Three lower bounds compared for a quartic potential on the line

(a) A particle on the line has H = −d²/dx² + V with V = x⁴ + |x|³/4 + |x|/2 (ħ²/2m = 1). E₀ is its lowest energy among odd states. Bound E₀ by a solvable potential, by a factorization and by Temple's inequality.
(b) As in (a), with V = x⁴ + 2|x|³ + |x|/2.

Bounds are rounded outwards (lower ones down, upper ones up), and energy variances are rounded up. Gaps, percentages and ratios of misses come from the rounded numbers as printed.

(a) Writing ψ = xf(|x|) makes f a radial function in 3 dimensions, with ∇²f = f″ + 2f′/x and weight x². Below, x stands for |x|.

The harmonic potential V₀ = 9x²/4 has levels eₙ = (3/2)(4n + 3). Since
  V − V₀ + 11/20 = x⁴ + x³/4 − 9x²/4 + x/2 + 11/20 = x(x − 7/8)²(x + 2) + (31/64)(x − 33/31)² + 11/9920 ≥ 0
min–max gives E₀ ≥ 9/2 − 11/20 = 79/20.

For real W(x), integrating ‖f′ + Wf‖² by parts gives H = A†A + U, with A = d/dx + W and U = V + div W − W², where div W = W′ + 2W/x (it is enough to treat f that vanish near x = 0). As A†A ≥ 0, E₀ ≥ inf U, and a number lies under U if the difference can be written with no negative term. With W = bx² + ax, U = (1 − b²)x⁴ + (1/4 − 2ab)x³ − a²x² + (4b + 1/2)x + 3a, and inf U is largest near a = 1.41 and b = 0.287. For W = 3x²/10 + 7x/5,
  div W = 6x/5 + 21/5 and W² = 9x⁴/100 + 21x³/25 + 49x²/25
  U = 91x⁴/100 − 59x³/100 − 49x²/25 + 17x/10 + 21/5
  U − 21/5 = 91x⁴/100 − 59x³/100 − 49x²/25 + 17x/10 = (91/100)x²(x − 1)² + (123/100)x(x − 7/6)² + 31x/1200 ≥ 0
so E₀ ≥ 21/5 = 4.2.

Let E₁ be the next level in this sector. The harmonic potential V₀ = 4x² has levels eₙ = 2(4n + 3). Since
  V − V₀ + 3 = x⁴ + x³/4 − 4x² + x/2 + 3 = (x − 4/3)²(x² + 45x/16 + 27/16) + 5x³/48 + 5x²/144 ≥ 0
min–max gives E₁ ≥ 14 − 3 = 11. If E₁ ≥ ρ, then (H − E₀)(H − ρ) ≥ 0, so a state of mean energy η < ρ and variance σ² gives Temple's bounds η − σ²/(ρ − η) ≤ E₀ ≤ η.

For f = (1 + 3x)φ with φ = e^(−3x), (H − 5)f = (3x⁵ + 7x⁴/4 + x³/4 + 3x²/2 − 83x/2 + 22)φ. Averaging over the normalized φ², ⟨xⁿ⁺¹⟩/⟨xⁿ⟩ = (n + 3)/6, so ⟨x⟩ = 1/2, ⟨x²⟩ = 1/3, ⟨x³⟩ = 5/18, ⟨x⁴⟩ = 5/18, ⟨x⁵⟩ = 35/108, ⟨x⁶⟩ = 35/81, ⟨x⁷⟩ = 35/54, ⟨x⁸⟩ = 175/162, ⟨x⁹⟩ = 1925/972 and ⟨x¹⁰⟩ = 1925/486. Then
  ‖f‖² = ⟨9x² + 6x + 1⟩ = 3 + 3 + 1 = 7
  (f, (H − 5)f) = ⟨9x⁶ + 33x⁵/4 + 5x⁴/2 + 19x³/4 − 123x² + 49x/2 + 22⟩ = 35/9 + 385/144 + 25/36 + 95/72 − 41 + 49/4 + 22 = 263/144
  ‖(H − 5)f‖² = ⟨9x¹⁰ + 21x⁹/2 + 73x⁸/16 + 79x⁷/8 − 3899x⁶/16 − 25x⁵/2 + 117x⁴/2 − 227x³/2 + 7153x²/4 − 1826x + 484⟩ = 1925/54 + 13475/648 + 12775/2592 + 2765/432 − 136465/1296 − 875/216 + 65/4 − 1135/36 + 7153/12 − 913 + 484 = 285715/2592
so η = 5 + (263/144)/7 = 5303/1008 and σ² = (285715/2592)/7 − (263/1008)² < 15.7. Thus E₀ ≥ 5303/1008 − 15.7/(11 − 5303/1008) > 2.52.

So 4.20 ≤ E₀ ≤ 5.27, a gap of 24% of the height above the bottom of the well. Numerically (uncertified) E₀ ≈ 4.474. On the same scale the lower bounds 3.95, 4.20 and 2.52 miss it by 12%, 6.1% and 44%, and the upper by 18%. Here the factorization comes 0.524/0.274 ≈ 1.9 times closer than the solvable potential.

(b) The harmonic potential V₀ = 4x² has levels eₙ = 2(4n + 3). Since
  V − V₀ + 3/4 = x⁴ + 2x³ − 4x² + x/2 + 3/4 = x(x − 5/6)²(x + 11/3) + (17/12)(x − 13/18)² + 43/3888 ≥ 0
min–max gives E₀ ≥ 6 − 3/4 = 21/4.

With W = bx² + ax, U = (1 − b²)x⁴ + (2 − 2ab)x³ − a²x² + (4b + 1/2)x + 3a, and inf U is largest near a = 1.86 and b = 0.377. For W = 3x²/8 + 15x/8,
  div W = 3x/2 + 45/8 and W² = 9x⁴/64 + 45x³/32 + 225x²/64
  U = 55x⁴/64 + 19x³/32 − 225x²/64 + 2x + 45/8
  U − 138/25 = x(x − 1)²(55x/64 + 37/16) + (1/4)(x − 5/8)² + 47/6400 ≥ 0
so E₀ ≥ 138/25 = 5.52.

The harmonic potential V₀ = 25x²/4 has levels eₙ = (5/2)(4n + 3). Since
  V − V₀ + 245/72 = x⁴ + 2x³ − 25x²/4 + x/2 + 245/72 = (x − 7/6)²(x² + 13x/3 + 5/2) + 47x/108 ≥ 0
min–max gives E₁ ≥ 35/2 − 245/72 = 1015/72 > 14.

For f = (1 + 3x)φ with φ = e^(−3x), (H − 6)f = (3x⁵ + 7x⁴ + 2x³ + 3x²/2 − 89x/2 + 21)φ. Averaging over the normalized φ², ⟨xⁿ⁺¹⟩/⟨xⁿ⟩ = (n + 3)/6, so ⟨x⟩ = 1/2, ⟨x²⟩ = 1/3, ⟨x³⟩ = 5/18, ⟨x⁴⟩ = 5/18, ⟨x⁵⟩ = 35/108, ⟨x⁶⟩ = 35/81, ⟨x⁷⟩ = 35/54, ⟨x⁸⟩ = 175/162, ⟨x⁹⟩ = 1925/972 and ⟨x¹⁰⟩ = 1925/486. Then
  ‖f‖² = ⟨9x² + 6x + 1⟩ = 3 + 3 + 1 = 7
  (f, (H − 6)f) = ⟨9x⁶ + 24x⁵ + 13x⁴ + 13x³/2 − 132x² + 37x/2 + 21⟩ = 35/9 + 70/9 + 65/18 + 65/36 − 44 + 37/4 + 21 = 10/3
  ‖(H − 6)f‖² = ⟨9x¹⁰ + 42x⁹ + 61x⁸ + 37x⁷ − 242x⁶ − 491x⁵ + 473x⁴/4 − 99x³/2 + 8173x²/4 − 1869x + 441⟩ = 1925/54 + 13475/162 + 10675/162 + 1295/54 − 8470/81 − 17185/108 + 2365/72 − 55/4 + 8173/12 − 1869/2 + 441 = 98299/648
so η = 6 + (10/3)/7 = 136/21 and σ² = (98299/648)/7 − (10/21)² < 21.5. Thus E₀ ≥ 136/21 − 21.5/(14 − 136/21) = 24013/6636 > 3.61.

So 5.52 ≤ E₀ ≤ 6.48, a gap of 17% of the height above the bottom of the well. Numerically (uncertified) E₀ ≈ 5.795. On the same scale the lower bounds 5.25, 5.52 and 3.61 miss it by 9.4%, 4.7% and 38%, and the upper by 12%. Here the factorization comes 0.545/0.275 ≈ 2.0 times closer than the solvable potential.